13 particles with the Riesz repulsion 1/r⁶ in a periodic 3D cell

13 identical classical particles lie in a periodic cell of volume 13, which is a cube. They and their images interact by v(r) = 1/r⁶. Enclose e₀, the least value of the energy per particle e.

Bounds, including those on the frustration, are rounded outwards (lower ones down, upper ones up). Gaps come from the printed bounds.

The edges are 2.351, 2.351, 2.351, and the wave exp(2πik·x) with indices (n₁ n₂ n₃) has k² = q/5.529, where q = n₁² + n₂² + n₃². Take Ewald's split v = s + w with s = ∫ exp(−τr²) τ² dτ/Γ(3) over τ > π, and let a hat denote the Fourier transform. Then e = b + ½ Σ s(r) + ½ Σ m ŵ(k). The first sum is over a particle's partners and images, averaged over particles, and the second over k ≠ 0, with m = |Σ exp(2πik·x)|²/169. The constant is b = [ŵ(0) − w(0)]/2 = 2.5839. Both sums are nonnegative, so e₀ ≥ 2.58.

A Bravais lattice fits if its reciprocal basis has integer indices with determinant ±13. The best found are:
basis | q | first three r (partners) | ½ Σ s | ½ Σ m ŵ | e, at most
(1 0 2) (1 2 −1) (2 −1 −1) | 5, 6, 6 | 0.974 (2), 0.991 (2), 1.07 (2) | 1.1922 | 0.3962 | 4.173
(1 0 2) (2 −1 0) (2 2 −1) | 5, 5, 9 | 0.829 (2), 1.158 (2), 1.213 (2) | 2.19 | 0.48 | 5.26
(1 −1 −1) (2 −1 2) (2 2 1) | 3, 9, 9 | 0.922 (6), 1.458 (6), 1.597 (6) | 2.45 | 0.82 | 5.86
(1 0 1) (2 2 −1) (1 −3 −1) | 2, 9, 11 | 0.746 (2), 0.848 (2), 0.94 (2) | 6.676 | 1.680 | 10.94
The best of 304 numerical descents is lower by 0.258. A particle's nearest partners average 0.46 at 0.97, 2.31 at 1.01–1.03, 1.38 at 1.05–1.06, 1.38 at 1.08, 0.92 at 1.09–1.11 and 0.46 at 1.12, and its verified energy gives e₀ ≤ 3.915.

Following Delsarte and Yudin, move a function g(x) = Σ g_k cos(2πk·x)/13 from the first sum to the second. Both stay nonnegative if g lies below s summed over images and g_k ≥ −ŵ(k), and the bound rises by [g₀ − g(0)]/2. Linear programs find g, and Taylor bounds on boxes prove the inequality. Gaps are relative to the 1.33 between b and the upper bound. Unused waves have g_k = 0, so their ½ Σ m ŵ is dropped, which is listed for the best trial on the same scale. The relaxed (dual) optimum can give an unused wave an impossible m ≤ −0.002, and the first with k² < 5.5 is named.
q up to | waves | lower bound | gap | dropped | violated | seconds
2 | 18 | 2.88 | 78% | 27% | m(1 1 1) = −0.39 | 0.2
4 | 32 | 3.308 | 46% | 26% | m(2 1 0) = −0.018 | 0.2
6 | 80 | 3.514 | 30% | 4.2% | m(3 1 1) = −0.19 | 0.1
13 | 202 | 3.683 | 17% | under 0.1% | m(3 2 1) = −0.071 | 0.3
20 | 388 | 3.691 | 17% | under 0.1% | m(5 1 0) = −0.063 | 0.8
27 | 618 | 3.692 | 17% | under 0.1% | – | 0.5
So 3.692 ≤ e₀ ≤ 3.915.

Some waves of the best certificate, with m averaged over those related by symmetry (uncertified; 0 means zero within the solvers' tolerance):
indices | number | q | k | ŵ | ŵ + g_k | m, relaxed | m, trial
(1 0 0) | 6 | 1 | 0.425 | 3.70 | 5.93 | 0 | 7×10⁻⁶
(1 1 0) | 12 | 2 | 0.601 | 1.62 | 2.54 | 0 | 0.0002
(1 1 1) | 8 | 3 | 0.737 | 0.758 | 1.01 | 0 | 0.0013
(2 0 0) | 6 | 4 | 0.851 | 0.368 | 0.358 | 0 | 0.0013
(2 1 0) | 24 | 5 | 0.951 | 0.183 | 0.062 | 0 | 0.036
(2 1 1) | 24 | 6 | 1.042 | 0.0922 | 0 | 0.21 | 0.19
(2 2 0) | 12 | 8 | 1.203 | 0.0244 | 0 | 0.27 | 0.15
(2 2 1) | 24 | 9 | 1.276 | 0.0127 | 0 | 0.11 | 0.099
(3 0 0) | 6 | 9 | 1.276 | 0.0127 | 0 | 0.37 | 0.18
Over all waves, and from unrounded values, the trial's ½ Σ (ŵ + g_k) m is 34% of the gap, with 12% from (2 1 0), and its pairs' s − g is the rest.

The infinite fcc crystal has e = 3.6135. This cell provably frustrates it, by between 0.078 and 0.31 per particle.